Sturmian bounds for H₈⁷⁺ as a piece of the face-centred cubic lattice

Nuclei 1–8, each of charge 1, are fixed at (0,0,1), (0,1,0), (1,0,0), (1,2,0), (1,3,1), (2,1,0), (2,2,1) and (3,1,1), in units of 2/√2. An electron in ℝ³, at distances r₁, …, r₈ from them, has H = −½Δ − 1/r₁ − … − 1/r₈ in atomic units. We enclose its ground energy E.

Bounds are rounded outwards (lower ones down, upper ones up), and the ratios Mv/v up for E's lower bound and down for its upper one. Gaps and percentages of −E come from the printed bounds.

The point group Cs makes the sites within {2,3}, {4,6} and {5,8} equivalent. The table gives the distances Rᵢⱼ, the potential of the other charges Zⱼ, and ⟨H⟩ (rounded up) in each nucleus's own 1s orbital. Distances, overlaps and matrices are shown rounded, but used unrounded.
site | to 1 | to 2 | to 3 | to 4 | to 5 | to 6 | to 7 | to 8 | Σ Zⱼ/Rᵢⱼ | 1s energy
1 | 0 | 2 | 2 | 3.46 | 4.47 | 3.46 | 4 | 4.47 | 2.27 | −2.71
2 | 2 | 0 | 2 | 2 | 3.46 | 2.83 | 3.46 | 4.47 | 2.65 | −3.06
4 | 3.46 | 2 | 2.83 | 0 | 2 | 2 | 2 | 3.46 | 2.93 | −3.31
5 | 4.47 | 3.46 | 4.47 | 2 | 0 | 3.46 | 2 | 4 | 2.27 | −2.71
7 | 4 | 3.46 | 3.46 | 2 | 2 | 2 | 0 | 2 | 2.83 | −3.21
Site 4 gives E ≤ −3.31, and merging all 8 units of charge gives E ≥ −32.

In the inner product of −½Δ + k²/2, k/rᵢ = Σₙ Pᵢₙ/n, where Pᵢₙ projects on the n² Sturmians of shell n about site i (hydrogen orbitals, all with exponent k). So H ≥ −k²/2 exactly when K = Σ ZᵢPᵢₙ/n is at most k (Birman–Schwinger). Past shell N, replacing 1/n by 1/(N+1) raises K and gives a lower bound on E, while replacing it by 0 gives an upper bound. As Σₙ Pᵢₙ = 1, either leaves a finite matrix.

For N = 1, K ≤ 4 + ½Σ ZᵢPᵢ₁, and that sum's nonzero eigenvalues are those of Mᵢⱼ = S(Rᵢⱼ)Zⱼ, with the overlap S(R) = (1+kR)e^(−kR). For a positive v, the top one lies between the least and greatest (Mv)ᵢ/vᵢ (Collatz–Wielandt). At k = 4.6, S(2) = 0.0010 and the rest are under 0.0005. With v = 1 the greatest ratio is 1.005. So K ≤ 4 + 1.005/2 ≤ 4.6, and E ≥ −10.58.
For the upper bound, K ≥ Σ ZᵢPᵢ₁. At k = 1.6, S(2) = 0.171, S(2.83) = 0.060, S(3.46) = 0.026, S(4) = 0.012 and S(4.47) = 0.0064. Here are M, with its columns summed over equivalent sites, and a v:
M | 1 | 2,3 | 4,6 | 5,8 | 7 | v | Mv/v
1 | 1 | 0.342 | 0.051 | 0.013 | 0.012 | 3 | 1.714
2 | 0.171 | 1.171 | 0.231 | 0.032 | 0.026 | 5 | 1.607
4 | 0.026 | 0.231 | 1.171 | 0.197 | 0.171 | 6 | 1.678
5 | 0.006 | 0.032 | 0.197 | 1.012 | 0.171 | 4 | 1.609
7 | 0.012 | 0.051 | 0.342 | 0.342 | 1 | 6 | 1.619
So K reaches 1.607 ≥ 1.6, and E ≤ −1.28.

More shells, with k tuned, give these bounds in interval arithmetic. Only functions invariant under Cs are needed, as the ground state is positive.
N | functions | tail 8/(N+1) | lower | upper | gap/(−E) | time
1 | 5 | 4 | −10.2 | −1.3 | 240% | 20 ms
2 | 23 | 8/3 | −5.65 | −2.02 | 98% | 20 ms
3 | 62 | 2 | −4.23 | −2.69 | 42% | 20 ms
4 | 130 | 8/5 | −3.87 | −3.20 | 18% | 30 ms
6 | 385 | 8/7 | −3.743 | −3.645 | 2.6% | 0.1 s
8 | 852 | 8/9 | −3.728 | −3.702 | 0.70% | 0.5 s
10 | 1595 | 8/11 | −3.723 | −3.710 | 0.35% | 2.0 s
From N = 6 to 10 the gap falls like N^−4.0. The upper bound passes site 4's −3.31 by N = 6. An uncertified Ritz calculation in 380 Gaussians gives −3.719.

A cut only misprices the weight beyond it. Here, uncertified, are the N = 10 trial state's weights ⟨Pᵢₙ⟩ in percent, the Gaussians' ⟨1/rᵢ⟩ = −∂E/∂Zᵢ, and the same derivative of the N = 2 lower bound.
site | n=1 | 2 | 3 | 4 | 5 | 6 | 7 | n>7 | ⟨1/rᵢ⟩ | at N=2
1 | 0.7 | 3.1 | 10.0 | 20.2 | 26.5 | 23.3 | 11.3 | 4.9 | 0.347 | 1.13
2 | 4.8 | 12.4 | 23.4 | 28.3 | 19.8 | 7.4 | 1.8 | 2.1 | 0.500 | 1.25
4 | 18.4 | 29.2 | 29.2 | 17.0 | 4.4 | 0.7 | 0.3 | 0.8 | 0.767 | 1.55
5 | 1.3 | 5.9 | 17.6 | 28.8 | 25.3 | 12.9 | 4.7 | 3.5 | 0.406 | 1.22
7 | 11.4 | 22.1 | 29.5 | 23.1 | 9.0 | 2.6 | 1.1 | 1.2 | 0.647 | 1.54
So ⟨−½Δ⟩ ≈ −3.719 + 0.347 + 2×0.500 + 2×0.767 + 2×0.406 + 0.647 ≈ 0.62. Cutting only some sites from 8 shells to 2 drops the lower bound from −3.728 to −4.128 for {5,8} (11% of −E), −4.070 for {2,3} (9.2%), −3.959 for {1} (6.2%), −3.839 for {4,6} (3.0%) and −3.818 for {7} (2.4%).

Multiplying every length by t, at N = 8, with the nuclear repulsion U ≥ 10.41/t:
t | E | gap/(−E) | E + U at least
0.25 | [−10.7721, −10.7637] | 0.078% | 30.8
0.5 | [−6.510, −6.496] | 0.22% | 14.3
0.75 | [−4.720, −4.701] | 0.40% | 9.16
1 | [−3.728, −3.702] | 0.70% | 6.68
1.25 | [−3.098, −3.062] | 1.2% | 5.23
1.5 | [−2.664, −2.610] | 2.1% | 4.27
2 | [−2.13, −2.00] | 6.5% | 3.07
E rises with t (Lieb–Simon), so each row's lower bound holds out to the next, starting from −32 at t = 0. That keeps E + U above hydrogen's −0.5 for all t ≤ 2.